Lower bounds from smaller clusters, for an exciton on a neutral donor with hole mass 2 and electron masses 10 and 1 in a plane

Four point charges move in a continuous plane, with H = Σ pᵢ²/2mᵢ + Σᵢ<ⱼ qᵢqⱼ/rᵢⱼ and ħ = 1. Particles 1 to 4 have charges +1, −1, +1, −1 and masses ∞, 10, 2, 1. E is the bottom of the spectrum. Labels such as 12 name groups of particles. Bound E by splitting H.

Bounds are rounded outwards (lower ones down, upper ones up). Gaps, and percentages of them, come from the printed numbers.

If H is split into pieces, E is at least the sum of their ground energies. An attraction −g/r with kinetic energy νk²/2, where the momentum k is conjugate to the separation, has the ground energy −2g²/ν. An isolated pair has ν = 1/mᵢ + 1/mⱼ:
attracting pairs | g | ν | energy alone
12 | 1 | 0.1 | −20
14 | 1 | 1 | −2
23 | 1 | 0.6 | −10/3
34 | 1 | 1.5 | −4/3

Drop the repulsions (13, 24) and divide each particle's kinetic energy equally among its attractions. Rounded down, the pairs get ν₁₂ = 0.05; ν₁₄ = 0.5; ν₂₃ = 0.3; ν₃₄ = 0.75, so E ≥ −2[1/0.05 + 1/0.5 + 1/0.3 + 1/0.75] ≥ −53.334. Better, particle 2 gives all to 12; 3 gives all to 23; 4 gives 0.5 to 14 and 0.5 to 34. Then ν₁₂ = 0.1; ν₁₄ = ν₂₃ = ν₃₄ = 0.5, and E ≥ −2[1/0.1 + 3 × 1/0.5] = −32.000.

Any combination Σcₙpₙ with cⱼ − cᵢ = 1 (and c₁ = 0) is conjugate to the separation of i and j. A semidefinite program picks
k₁₂ = p₂ + 0.17p₃ + 0.04p₄, ν₁₂ = 0.0988
k₁₄ = 0.1p₃ + p₄, ν₁₄ = 0.632
k₂₃ = −0.04p₂ + 0.96p₃ + 0.2p₄, ν₂₃ = 0.455
k₃₄ = −0.31p₃ + 0.69p₄, ν₃₄ = 0.719
To three decimals, Σνk² is 0.1p₂² + 0.498p₃² + 0.993p₄² − 0.001p₂·p₃ + 0.001p₂·p₄ − 0.005p₃·p₄, and twice the kinetic energy is 0.1p₂² + 0.5p₃² + p₄². Unrounded, the latter minus the former is positive semidefinite. So E ≥ −2[1/0.0988 + 1/0.632 + 1/0.455 + 1/0.719] ≥ −30.585.

A triple can also keep part of a repulsion. Each takes a positive part of the kinetic form, which fixes its three ν (rounded here, with their shares of the isolated values; the rest of each is spent in triples that lack that pair). Its energy is at least inf (hφ)/φ for its Hamiltonian h and any φ > 0 (Barta). Here log φ is a polynomial of 255 terms in compactified distances, and Bernstein expansions verify the infimum. With optimized shares:
124: potential −0.45/r₁₂ − 0.99/r₁₄ + 0.99/r₂₄, with ν₁₂ = 0.04499 (45%), ν₁₄ = 0.21773 (22%), ν₂₄ = 0.19488 (18%). Its pair 12 alone would have −9.002, and the triple is above −9.0933.
123: potential −0.55/r₁₂ − 0.99/r₂₃ + 0.99/r₁₃, with ν₁₂ = 0.05501 (55%), ν₂₃ = 0.25512 (43%), ν₁₃ = 0.13401 (27%). Its pair 12 alone would have −11.00, and the triple is above −11.0641.
234: potential −0.01/r₂₃ − 0.15/r₃₄ + 0.01/r₂₄, with ν₂₃ = 0.04167 (6.9%), ν₃₄ = 0.22451 (15%), ν₂₄ = 0.08164 (7.4%). Its pair 34 alone would have −0.2004, and the triple is above −0.2021.
134: potential −0.01/r₁₄ − 0.85/r₃₄ + 0.01/r₁₃, with ν₁₄ = 0.5748 (57%), ν₃₄ = 1.2741 (85%), ν₁₃ = 0.1373 (27%). Its pair 34 alone would have −1.134, and the triple is above −1.1372.
So E ≥ −9.0933 − 11.0641 − 0.2021 − 1.1372 ≥ −21.497.

From above, the separately calculated fragments 12 + 34 give E ≤ −21.333, which 200 correlated Gaussians don't improve. Relative to that energy:
pieces | E ≥ | gap | seconds
pairs, equal shares | −53.334 | 150% | –
pairs, tuned shares | −32.000 | 50% | –
pairs, mixed momenta | −30.585 | 43% | 0.05
triples | −21.497 | 0.77% | 140
Thus −21.497 ≤ E ≤ −21.333, from the row for triples. Triples close 98% of the gap that pairs leave.

The rest is uncertified. The triples' own trial energies add up to −21.336, so up to about 98% of their gap comes from bounding them, and the rest from the splitting. With the repulsions dropped, the best triples would give about −29.9. The last column is the loss, relative to |E|, of the best splitting without that triple and its copies.
triple | loss without it
124 | 8.1%
123 | 15%
234 | under 0.5%
134 | under 0.5%